A characteristic polynomial for hard-core bosons on a bow tie

The bonds ⟨ij⟩ are 1–2, 1–3, 2–3, 3–4, 3–5, 4–5. N bosons, at most one to a site, have H = Σ [V nᵢnⱼ − t(bᵢ†bⱼ + bⱼ†bᵢ)]. Enclose the lowest eigenvalue E₀ for
  (a) N = 3; t = 2; V = −1 on 1–2, 4–5 and 2 elsewhere
  (b) N = 3; t = 1; V = 6
  (c) N = 3; t = 2; V = −1
  (d) N = 3; t = 1 on 1–2, 4–5 and 2 elsewhere; V = −2 on 1–2, 4–5 and 3 elsewhere

Bounds are rounded outwards (lower ones down, upper ones up). Percentages come from the rounded numbers as printed.

(a) No off-diagonal element is positive, so by Perron–Frobenius some ground state is nonnegative and has every symmetry. Up to the site permutations (1 4 2 5) and (1 2), the amplitudes (with their weights) are ψ₁ on 11100 (2), ψ₂ on 11010 (4), ψ₃ on 10110 (4). The weight w counts the configurations that share an amplitude. H is symmetric for the squared norm Σ wψ², and ⟨H⟩ = Σ wψ(Hψ)/Σ wψ². On the amplitudes, H acts as
  (Hψ)₁ = 3ψ₁ − 4ψ₂
  (Hψ)₂ = −2ψ₁ − 3ψ₂ − 4ψ₃
  (Hψ)₃ = −4ψ₂
The sums of the principal minors, size by size, are 3 − 3 = 0; −17 − 16 = −33; −48. So q(x) = det(x − H) = x³ − 33x + 48.

Expand about a whole number just below the spectrum: q(−7 + u) = u³ − 21u² + 114u − 64. The roots u are real because H is Hermitian, and positive because the signs alternate. With cₖ the coefficient of uᵏ, Σ 1/u = −c₁/c₀ and Σ 1/u² = (c₁² − 2c₀c₂)/c₀², and each sum exceeds the term of the lowest root. Σ 1/u = 57/32 gives E₀ ≥ −6.4386 (Newton's step), and Σ 1/u² = (114² − 2·64·21)/64² gives E₀ ≥ −7 + 64/√10308 ≥ −6.3697. The quotient of the sums is a weighted mean of the roots, so E₀ ≤ −7 + 114·64/10308 ≤ −6.2922. The trial state ψ = (2, 5, 3) has Hψ = (−14, −31, −20) and ⟨H⟩ = (−56 − 620 − 240)/(8 + 100 + 36) = −229/36 ≤ −6.3611.

Hence −6.3697 ≤ E₀ ≤ −6.3611, a gap of 0.16% of the trial energy's depth below the best unsymmetrized configuration (at −1). Numerically (uncertified) E₀ ≈ −6.36701, so the upper bound has 69% of the slack.

(b) Now
  (Hψ)₁ = 18ψ₁ − 2ψ₂
  (Hψ)₂ = −ψ₁ + 5ψ₂ − 2ψ₃
  (Hψ)₃ = −2ψ₂ + 10ψ₃
The minors add to 18 + 5 + 10 = 33; 88 + 180 + 46 = 314; 808. So q(x) = x³ − 33x² + 314x − 808.

Now q(4 + u) = u³ − 21u² + 98u − 16. Σ 1/u = 49/8 gives E₀ ≥ 4.1632, and Σ 1/u² = (98² − 2·16·21)/16² gives E₀ ≥ 4 + 16/√8932 ≥ 4.1692. Their quotient gives E₀ ≤ 4 + 98·16/8932 ≤ 4.1756. The trial state ψ = (1, 6, 2) has Hψ = (6, 25, 8) and ⟨H⟩ = (12 + 600 + 64)/(2 + 144 + 16) = 338/81 ≤ 4.1729.

Hence 4.1692 ≤ E₀ ≤ 4.1729, a gap of 0.20% of the trial energy's depth below the best unsymmetrized configuration (at 6). Numerically E₀ ≈ 4.16936, so the upper bound has 96% of the slack.

(c) Now
  (Hψ)₁ = −3ψ₁ − 4ψ₂
  (Hψ)₂ = −2ψ₁ − 3ψ₂ − 4ψ₃
  (Hψ)₃ = −4ψ₂ − 6ψ₃
The minors add to −3 − 3 − 6 = −12; 1 + 18 + 2 = 21; 42. So q(x) = x³ + 12x² + 21x − 42.

Now q(−10 + u) = u³ − 18u² + 81u − 52. Σ 1/u = 81/52 gives E₀ ≥ −9.3581, and Σ 1/u² = (81² − 2·52·18)/52² gives E₀ ≥ −10 + 52/√4689 ≥ −9.2407. Their quotient gives E₀ ≤ −10 + 81·52/4689 ≤ −9.1017. The trial state ψ = (3, 5, 6) has Hψ = (−29, −45, −56) and ⟨H⟩ = (−174 − 900 − 1344)/(18 + 100 + 144) = −1209/131 ≤ −9.2290.

Hence −9.2407 ≤ E₀ ≤ −9.2290, a gap of 0.19% of the trial energy's depth below the best unsymmetrized configuration (at −3). Numerically E₀ ≈ −9.2328, so the lower bound has 68% of the slack.

(d) Now
  (Hψ)₁ = 4ψ₁ − 4ψ₂
  (Hψ)₂ = −2ψ₁ − 3ψ₂ − 4ψ₃
  (Hψ)₃ = −4ψ₂ + 4ψ₃
The minors add to 4 − 3 + 4 = 5; −20 + 16 − 28 = −32; −144. So q(x) = x³ − 5x² − 32x + 144 = (x − 4)(x² − x − 36). The lowest root is E₀ = 1/2 − √145/2 ≈ −5.5208.